⁵¹Mn in the f7/2–p3/2 shell model with a Gaussian force, spin 5/2

⁵¹Mn is modelled as five protons and six neutrons outside an inert ⁴⁰Ca core, in the finite basis of the orbits 0f7/2 and 1p3/2 at ε = 0 and 2.1 MeV. They interact only through the force v exp(−r₁₂²/(0.8 b)²), for oscillator orbitals of length b, with v = −40, −40, 8 and 8 MeV in triplet-even, singlet-even, triplet-odd and singlet-odd states. Bound E, the lowest of the 5,192 levels with spin I = 5/2.

Bounds are rounded outwards (lower ones down, upper ones up). Gaps come from the printed numbers, and each set of other percentages is rounded to sum to 100%, counting any unlisted rest.

Diagonal elements of the interaction V, in MeV:
f7/2–f7/2, J = 0…7: −1.78, −0.91, −0.52, −0.62, −0.25, −0.65, −0.14, −1.55
f7/2–p3/2, J = 2…5: −0.55, −0.73, −0.22, −1.48 (T = 0) and −0.89, −0.01, −0.30, 0.13 (T = 1)
p3/2–p3/2, J = 0…3: −1.52, −0.89, −0.36, −1.38
Between J = 0 pairs in f7/2, p3/2, V ≈ [−1.78, −0.67; −0.67, −1.52].

Average over all determinants of protons (f7/2)⁵, neutrons (f7/2)⁶. Pair counts times means of the unrounded V, isospin 0 then 1, are 16.875·(−1.0391) + 38.125·(−0.3024) for f7/2–f7/2. With Σε = 0, this centroid, taken without regard to spin, is −29.06.

H is the sum over 55 pairs of V + (ε₁ + ε₂)/10, whose lowest eigenvalues, with their (J, T), are at least −2.186 (0, 1), −1.578 (5, 0), −1.549 (7, 0) and −1.359 (3, 0). So E ≥ 55·(−2.186) ≥ −120.23. By Sasaki's bound one pair state holds at most (11 − 1)/2 = 5 pairs, so filling the multiplets gives E ≥ 15·(−2.186) + 40·(−1.578) ≥ −95.91.

Minimizing ⟨H⟩ over two-body density matrices that obey necessary conditions gives a lower bound. Coupled to good angular momentum, the matrix has 30 entries, with ⟨I²⟩ = 35/4 (which fixes the spin only on average) and ⟨T²⟩ ≥ 3/4. D, Q and G require ⟨O†O⟩ ≥ 0 for O = aa, a†a† and a†a, and T1 and T2 require ⟨O†O + OO†⟩ ≥ 0 for a†a†a† and a†a†a, in blocks labelled by the rank and isospin of O. Where a row's optimum clearly violates a block not yet imposed, one is named.
conditions | blocks, largest size | E ≥ | gap | violated eigenvalue | time
D | 12, 3 | −97.57 | 1396% | G(1, 0): −6.1 | 20 ms
DQ | 24, 3 | −96.24 | 1367% | G(1, 0): −4.5 | 30 ms
DG | 28, 4 | −38.87 | 114% | Q(5, 0): −0.036 | 40 ms
DQG | 40, 4 | −38.81 | 113% | T2(5/2, 1/2): −0.25 | 60 ms
+T1 | 58, 12 | −37.71 | 89% | T2(9/2, 1/2): −0.10 | 0.1 s
+T2 | 79, 34 | −35.60 | 43% | – | 0.3 s
From above, diagonalization (50,608 states, 9 s) gives −33.64. So −35.60 ≤ E ≤ −33.64 MeV, with the lower bound from the +T2 row, whose own certificate isn't printed. Gaps to that upper bound are shares of 4.58 MeV, the trial state's gain below the centroid.

In the trial state, the DQG certificate's squares make up its gap of 5.17 MeV (G 86%, D 9%, Q 5%). Of its 16 G blocks, these matter most. Listed, from unrounded values, are the lowest eigenvalue at the DQ optimum, the MeV lost if the block is dropped, its squares' value in the trial state, and the main transitions in its leading square.
block | eigenvalue | loss | value | transitions
(3, 0) | −4.50 | 2.3 | 0.80 | 55% f7/2→f7/2, 32% p3/2→f7/2, 9% p3/2→p3/2
(1, 1) | −1.79 | 2.1 | 0.86 | 64% f7/2→f7/2, 36% p3/2→p3/2
(3, 1) | −1.17 | 0.87 | 0.88 | 35% f7/2→f7/2, 33% p3/2→p3/2, 27% p3/2→f7/2
(5, 0) | −2.47 | 0.86 | 0.61 | 73% f7/2→f7/2, 21% p3/2→f7/2, 6% f7/2→p3/2
(2, 0) | −2.47 | 0.72 | 0.46 | 76% p3/2→f7/2, 14% f7/2→f7/2, 8% f7/2→p3/2
(2, 1) | −0.51 | 0.40 | 0.43 | 49% p3/2→f7/2, 37% f7/2→f7/2, 13% p3/2→p3/2
(1, 0) | −4.50 | 0.097 | 0.06 | 84% p3/2→p3/2, 16% f7/2→f7/2
(5, 1) | −0.51 | 0.044 | 0.33 | 57% p3/2→f7/2, 33% f7/2→f7/2, 10% f7/2→p3/2

The orbits' occupations (uncertified), and the number of pairs in the fullest J = 0 isotriplet:
optimum | f7/2 | p3/2 | pairs
DQ | 7.00 | 4.00 | 33.79
DQG | 9.24 | 1.76 | 3.93
+T1 | 10.05 | 0.95 | 3.75
+T2 | 10.41 | 0.59 | 2.89
diagonalization | 10.51 | 0.49 | 2.10

With ⟨H⟩ ≤ −33.64 added, the last rung proves that the lowest state has, on average, 8.76 to 11.00 nucleons in f7/2 and 0.00 to 2.24 in p3/2.